Magnetization steps of spins 1/2 on a 2×5 grid

All 10 sites have spin s = 1/2. H = Σ J Sᵢ·Sⱼ over 13 bonds:
J = 1 on 1–2, 1–6, 2–3, 2–7, 3–4, 3–8, 4–5, 4–9, 5–10, 6–7, 7–8, 8–9, 9–10
Bound the lowest energy E(S) of each total spin. With M the total Sᶻ, which M are provably the ground state's in H − hM?

Bounds on E(S) are rounded outwards (lower ones down, upper ones up), and the largest ε is rounded up. Gaps, steps and percentages come from the printed numbers.

The polarized state has E(5) = 13×0.25 = 3.25. A magnon Σ uᵢS⁻ᵢ lowers this by ε if εuᵢ = Σⱼ J sⱼ(uᵢ − uⱼ). Here Σⱼ J sⱼ is 1 on {1,5,6,10} and 1.5 on {2,3,4,7,8,9}, which leads to ε(ε − 1)(ε² − (3/2)ε + 1/4)(ε² − (5/2)ε + 5/4)(ε² − (7/2)ε + 11/4)(ε² − (9/2)ε + 19/4) = 0. The largest ε is the top root of ε² − (9/2)ε + 19/4, just under 2.8091. Magnons are bosons whose hard cores and SᶻSᶻ repulsion (J > 0) only raise the energy, so E(5 − k) ≥ 3.25 − 2.8091k, and ε is the saturation field.

For S = 3, split H − (7/3)M into solvable pieces, whose minima add up to a lower bound. S(A) sums the spins on the sites A, and a ⊗ b → c gives the sizes of two spins and of their sum. M′ is a piece's own M:
  (1/6) S₁·S₂ − (1/6)M′ is least at 1/2 ⊗ 1/2 → 0: (1/6)×(−3/4) − (1/6)×0 = −1/8; likewise S₄·S₅, S₆·S₇ and S₉·S₁₀
  (1/2) S₁·S₆ − (2/3)M′ is least at 1/2 ⊗ 1/2 → 1: (1/2)×(1/4) − (2/3)×1 = −13/24; likewise S₅·S₁₀
  (1/6) S₂·S₃ − (1/6)M′ is least at 1/2 ⊗ 1/2 → 0: (1/6)×(−3/4) − (1/6)×0 = −1/8; likewise S₃·S₄, S₇·S₈ and S₈·S₉
  (1/3) S₂·S(1,3) − (1/2)M′ is least at 1/2 ⊗ 1 → 1/2: (1/3)×(−1) − (1/2)×(1/2) = −7/12; likewise S₄·S(3,5), S₇·S(6,8) and S₉·S(8,10)
  (1/2) S(1,7)·S(2,6) − M′ is least at 1 ⊗ 1 → 1: (1/2)×(−1) − 1×1 = −3/2; likewise S(4,10)·S(5,9)
  (1/2) S(2,8)·S(3,7) − (1/2)M′ is least at 1 ⊗ 1 → 0: (1/2)×(−2) − (1/2)×0 = −1; likewise S(3,9)·S(4,8)
Bonds in several pieces get their full J: 1/2 + 1/3 + 1/6 = 1 on 1–2, 2–3; 2×1/2 = 1 on 1–6, 2–7, 3–8 (and bonds equivalent by symmetry). The pieces' fields total 1 + 2/3 + 1/2 + 1/6 = 7/3 on 1, 5, 6, 10; 1 + 2×1/2 + 2×1/6 = 7/3 on 2, 4, 7, 9; 4×1/2 + 2×1/6 = 7/3 on 3, 8. The sum is −4×1/8 − 2×13/24 − 4×1/8 − 4×7/12 − 2×3/2 − 2×1 = −113/12, so at M = S, E(S) ≥ −113/12 + (7/3)S.

A moment bound minimizes ⟨H⟩ requiring only ⟨O†O⟩ ≥ 0 for spin polynomials O of a given degree (at degree 3, scalars and vectors on connected sites), and that S² acts as S(S+1) in the moments used. From degree 2 it also uses two facts about a sector's lowest state: ⟨[H, Sᵢ·Sⱼ×Sₖ]⟩ = 0, and ⟨[O, [H, O]]⟩ ≥ 0 for O = Σ c Sᵢ·Sⱼ. At S = 3 the sizes are 15 (<0.1 s), 193 (0.2 s) and 507 (0.4 s) moments. Certified bounds on E(S), with the pieces retuned for each S:
S | multiplets | magnons ≥ | pieces ≥ | degree 1 ≥ | degree 2 ≥ | degree 3 ≥ | trial ≤
4 | 9 | 0.440 | 0.250 | −4.805 | 0.440 | 0.440 | 0.441
3 | 35 | −2.369 | −2.417 | −6.801 | −1.902 | −1.863 | −1.857
2 | 75 | −5.178 | −4.417 | −8.283 | −3.641 | −3.583 | −3.562
1 | 90 | −7.987 | −5.750 | −9.263 | −4.821 | −4.749 | −4.733
0 | 42 | −10.796 | −5.750 | −9.751 | −5.449 | −5.447 | −5.446

Relative to the spectrum's width, about 3.25 + 5.446 = 8.696, the worst gaps to the trial energies are 62% for magnons (at S = 0), 12% for pieces (at S = 1), 60% for degree 1 (at S = 4), 1.0% for degree 2 (at S = 1) and 0.24% for degree 3 (at S = 2).

M = S is lowest wherever its trial energy − hS is below the lower bound − hS′ of every other spin S′. That proves these steps below saturation:
  M = 0 between h = 0 and −4.749 + 5.446 = 0.697
  M = 1 between h = −4.733 + 5.447 = 0.714 and −3.583 + 4.733 = 1.15
  M = 2 between h = −3.562 + 4.749 = 1.187 and −1.863 + 3.562 = 1.699
  M = 3 between h = −1.857 + 3.583 = 1.726 and 0.44 + 1.857 = 2.297
  M = 4 between h = 0.441 + 1.863 = 2.304 and 3.25 − 0.441 = 2.809
The widest of these, at M = 0, spans 25% of the saturation field. The graph is bipartite, so Lieb–Mattis gives S = 0 at h = 0 without any numerics.